Sums of squares for the ladder with Ising legs and Heisenberg rungs in a field

Each cell n ∈ ℤ has two spins ½, with Pauli matrices (Xₙ, Yₙ, Zₙ) and (X′ₙ, Y′ₙ, Z′ₙ), and

H = Σₙ [XₙXₙ₊₁ + X′ₙX′ₙ₊₁ − 0.5 (XₙX′ₙ + YₙY′ₙ + ZₙZ′ₙ) − 1.5 (Zₙ + Z′ₙ)].

Bound the ground-state energy per cell, e, by writing H as a constant plus squares.

Bounds are rounded outwards (lower ones down, upper ones up), but values after ≈ are rounded to the nearest. Gaps come from the printed numbers.

Term by term, e ≥ −6.5. Anticommuting terms do better: (−0.5X₁X′₁ − 1.5Z₁)² = 2.5, (X′₁X′₂ − 0.5Y₁Y′₁ − 1.5Z′₁)² = 3.5 and (X₁X₂ − 0.5Z₁Z′₁)² = 1.25, so e ≥ −√2.5 − √3.5 − √1.25 ≥ −4.571.

A square A†A has a nonnegative mean, and a Pauli string's lies in [−1, 1]. Write ≃ for equality once summed over translates.
A = 7X₁ + 6iY₁ + 4X₂ has A†A = 101 − 84Z₁ + 56X₁X₂.
B = 7 − 6Z′₁ + 4X′₁X′₂ has B†B = 101 − 84Z′₁ + 56X′₁X′₂.
C = 1 − X₁X′₁ − Y₁Y′₁ − Z₁Z′₁ has C†C = 4 − 4X₁X′₁ − 4Y₁Y′₁ − 4Z₁Z′₁.
The summand of H is then ≃ (1/56) A†A + (1/56) B†B + (1/8) C†C − 115/28, so e ≥ −115/28 ≈ −4.1071.

A better choice:
D = 1 + 12X′₁X₂ + 10iY′₁X₂ + 6X₂X′₂ has D†D = 281 − 240Z′₁ + 24X′₁X₂ + 12X₂X′₂ + 144X′₁X′₂ ≃ 281 − 240Z′₁ + 12X₁X′₁ + 24X′₁X₂ + 144X′₁X′₂.
E = 4 − 7Z₂ − Y₂Y′₂ − 7iX₁Y₂ + 5Y₁Y₂ has E†E = 140 − 70Z₁ − 56Z₂ − 8Y₂Y′₂ + 98X₁X₂ + 40Y₁Y₂ − 10Y₁Y′₂ ≃ 140 − 126Z₁ − 8Y₁Y′₁ + 98X₁X₂ + 40Y₁Y₂ − 10Y₁Y′₂.
F = 11 − 7Z₂ − 4X₂X′₂ − 3Y₂Y′₂ − 3Z₂Z′₂ − 2Y₁Y₂ + 4X₂X₃ has F†F = 224 − 154Z₂ + 42Z′₂ − 106X₂X′₂ − 90Y₂Y′₂ − 90Z₂Z′₂ − 32X′₂X₃ − 44Y₁Y₂ + 88X₂X₃ + 12Y₁Y′₂ ≃ 224 − 154Z₁ + 42Z′₁ − 106X₁X′₁ − 90Y₁Y′₁ − 90Z₁Z′₁ − 32X′₁X₂ + 88X₁X₂ − 44Y₁Y₂ + 12Y₁Y′₂.
The summand of H is then ≃ 0.00694 D†D + 0.0056 E†E + 0.00511 F†F − 3.87878 − 0.00746 Z₁ − 0.04902 Z′₁ − 0.04162 X₁X′₁ + 0.0047 Y₁Y′₁ − 0.0401 Z₁Z′₁ − 0.00304 X′₁X₂ + 0.00152 X₁X₂ + 0.00084 Y₁Y₂ + 0.00064 X′₁X′₂ − 0.00532 Y₁Y′₂, so e ≥ −4.03304, after subtracting the sizes of the leftover strings.

Matrix-product states of bond dimension χ give e ≤ −3.678 (χ = 2) and −3.784 (χ = 4 to 32). From its unrounded means, the best has ⟨D†D⟩ = 18.8, ⟨E†E⟩ = 5.0 and ⟨F†F⟩ = 4.9. With their weights these contribute 0.130 + 0.028 + 0.025 = 0.183 to its excess of about 0.249 over −4.03304, and the leftover strings the rest. The best product state found has −3.625, which puts the correlation energy at about 0.159. Gaps to −3.784 below are fractions of that.

A semidefinite program finds the best squares built from all strings, of limited length, in a window of sites (ordered 1, 1′, 2, …), with leftover terms of H bounded by their size:

most factors | most sites spanned | window | strings | e ≥ | gap | time
1 | 1 | 4 | 13 | −4.198 | 260% | 0.02 s
1 | 1 | 12 | 37 | −4.041 | 162% | 0.03 s
2 | 2 | 4 | 40 | −4.012 | 143% | 0.03 s
2 | 2 | 10 | 112 | −3.817 | 21% | 0.2 s
2 | 3 | 6 | 100 | −3.854 | 44% | 0.2 s
3 | 3 | 4 | 112 | −4.012 | 143% | 0.09 s
3 | 3 | 6 | 208 | −3.854 | 44% | 0.9 s
2 | 3 | 10 | 184 | −3.801 | 11% | 1 s
3 | 4 | 6 | 397 | −3.854 | 44% | 4 s

So −3.801 ≤ e ≤ −3.784. The lower bound comes from the row (2, 3, 10), by a separate certificate that is not printed. The row (2, 2, 10) falls from −3.817 to −3.847 when the squares may not use Y′ₙ anywhere, −3.847 without Yₙ, −3.845 without Xₙ, −3.845 without X′ₙ, −3.820 without ZₙY′ₙ, −3.820 without YₙZ′ₙ, −3.819 without ZₙX′ₙ and −3.819 without XₙZ′ₙ. Other strings, which it uses no more than these, were not tested.

uncertified mean | best row's optimum | trial state
XₙXₙ₊₁ | −0.351 | −0.311
X′ₙX′ₙ₊₁ | −0.351 | −0.311
XₙX′ₙ | 0.178 | 0.136
YₙY′ₙ | −0.012 | −0.010
ZₙZ′ₙ | 0.775 | 0.813
Zₙ | 0.876 | 0.898
Z′ₙ | 0.876 | 0.898
X′ₙXₙ₊₁ | −0.197 | −0.150
YₙYₙ₊₁ | 0.224 | 0.229